Charge transfer with four strictly correlated electrons on 8 sites of a body-centred cubic lattice

A finite lattice model has four electrons, at most one per site. With coordinates in units of 1/√3, the sites are A (4,4,0), B (1,1,1), C (3,1,1), D (3,3,1), E (0,0,2), F (2,2,2), G (1,1,3), H (3,1,3). The Coulomb pair energy 60/r is rounded to w = 60, 52, 37, 31, 30, 24, 20, 17 at squared distances r² = 1, 4/3, 8/3, 11/3, 4, 19/3, 9, 12. For 0 ≤ x ≤ 0.7 the mean occupations are ρ = A 0.1 + x, B 0.8 − x, C 0.4, D 0.3, E 1 − x, F 0.4, G 0.7, H 0.3 + x. A plan is a mixture of configurations (lists of occupied sites) with these means, and V(x) is the least mean repulsion of any plan.

The pair energies are
   B  C  D  E  F  G  H
A 24 31 60 17 30 20 24
B    52 37 60 60 52 37
C       52 31 60 37 52
D          24 60 30 37
E             37 60 31
F                60 60
G                   52

Lower bounds. For a potential u on the sites, let c be the least of repulsion minus summed u over the 70 configurations. Averaging over a plan gives V(x) ≥ c + Σ u_i ρ_i(x), a line of slope u_A + u_H − u_B − u_E. Each u below is optimal at the stated x, and a configuration that attains c is in brackets.
1. At x = 0, u = (0, 99, 62, 33, 78, 92, 94, 57) has c = 228 − 269 = −41 (ABEF) and Σuρ = 311.6 − 120x, so V ≥ 270.6 − 120x.
2. At x = 0.7, u = (0, 22, 37, 44, 11, 67, 58, 45) has c = 238 − 162 = 76 (ACFG) and Σuρ = 137.5 + 12x, so V ≥ 213.5 + 12x.
3. Lines 1 and 2 cross at x ≈ 0.43, where u = (0, 65, 72, 36, 47, 89, 81, 67) has c = 209 − 213 = −4 (ABGH) and Σuρ = 251 − 45x, so V ≥ 247 − 45x.
4. Lines 1 and 3 cross at x ≈ 0.31, where u = (0, 80, 72, 36, 62, 89, 81, 67) has c = 209 − 228 = −19 (ABGH) and Σuρ = 278 − 75x, so V ≥ 259 − 75x.
5. Lines 2 and 3 cross at x ≈ 0.59, where u = (0, 58, 65, 36, 47, 89, 88, 67) has c = 209 − 213 = −4 (ABGH) and Σuρ = 247.5 − 38x, so V ≥ 243.5 − 38x.
6. Lines 1 and 4 cross at x ≈ 0.26, where u = (0, 80, 61, 36, 61, 89, 80, 55) has c = 209 − 215 = −6 (ABGH) and Σuρ = 268.3 − 86x, so V ≥ 262.3 − 86x.
7. Lines 1 and 6 cross at x ≈ 0.24, where u = (0, 95, 61, 33, 75, 89, 91, 54) has c = 216 − 247 = −31 (ABCG) and Σuρ = 300.8 − 116x, so V ≥ 269.8 − 116x.

Upper bounds. At both ends, and wherever the highest line changes, a plan attains it:
x = 0: 0.3 BDEG + 0.2 BCEG + 0.2 BEFH + 0.2 CEFG + 0.1 ABEH costs 0.3·263 + 0.2·292 + 0.2·285 + 0.2·285 + 0.1·193 = 270.6.
Lines 1 and 7, x = 0.8/4 = 0.2: 0.4 CEFG + 0.2 ABGH + 0.2 BDEH + 0.1 ABEH + 0.1 BDEG costs 0.4·285 + 0.2·209 + 0.2·226 + 0.1·193 + 0.1·263 = 246.6.
Lines 7 and 6, x = 7.5/30 = 0.25: 0.35 CEFG + 0.3 BDEH + 0.25 ABGH + 0.05 ACEG + 0.05 AEFG costs 0.35·285 + 0.3·226 + 0.25·209 + 0.05·196 + 0.05·224 = 240.8.
Lines 6 and 4, x = 3.3/11 = 0.3: 0.3 CEFG + 0.2 ABGH + 0.2 BDEH + 0.1 ACEG + 0.1 AEFH + 0.1 BDGH costs 0.3·285 + 0.2·209 + 0.2·226 + 0.1·196 + 0.1·199 + 0.1·245 = 236.5.
Lines 4 and 3, x = 12/30 = 0.4: 0.3 BDGH + 0.2 ACEG + 0.2 AEFH + 0.1 ABGH + 0.1 CEFG + 0.1 CEFH costs 0.3·245 + 0.2·196 + 0.2·199 + 0.1·209 + 0.1·285 + 0.1·271 = 229.
Lines 3 and 5, x = 3.5/7 = 0.5: 0.3 AEFH + 0.3 BDGH + 0.1 ACEG + 0.1 ACFG + 0.1 ACGH + 0.1 CEGH costs 0.3·199 + 0.3·245 + 0.1·196 + 0.1·238 + 0.1·216 + 0.1·263 = 224.5.
Lines 5 and 2, x = 30/50 = 0.6: 0.3 ACGH + 0.3 AEFH + 0.2 BDGH + 0.1 ACFG + 0.1 DEGH costs 0.3·216 + 0.3·199 + 0.2·245 + 0.1·238 + 0.1·234 = 220.7.
x = 0.7: 0.3 ACGH + 0.3 AEFH + 0.1 ADGH + 0.1 AFGH + 0.1 BDGH + 0.1 CDGH costs 0.3·216 + 0.3·199 + 0.1·223 + 0.1·246 + 0.1·245 + 0.1·260 = 221.9.
Mixing neighbouring plans attains it in between, so V is exact throughout. Its greatest sag below its end-to-end chord is 13.77, and relative to that the largest gap was 64% with 2 lines, 19% with 3, 4.5% with 4, 3.4% with 5 and 1.3% with 6.

At a kink two potentials are optimal, so their difference stops a combination of counts n from fluctuating:
x | slope | in every optimal plan
0.2 | −120 → −116 | 3n(AD) + 2n(C) − n(B) = 2, and also n(BC) = 1
0.25 | −116 → −86 | 3n(D) + n(H) − 11n(G) − 14n(E) − 15n(B) = −25, and also n(BEG) = 2
0.3 | −86 → −75 | 12n(H) + 11n(C) + n(EG) = 13, and also n(CH) = 1
0.4 | −75 → −45 | n(BE) = 1
0.5 | −45 → −38 | n(G) − n(BC) = 0
0.6 | −38 → 12 | 22n(D) + 18n(A) + 7n(FH) + 4n(C) + 3n(G) = 32, and also n(AD) = 1
For any bias b between −38 and 12, V(x) − bx is least at x = 0.6.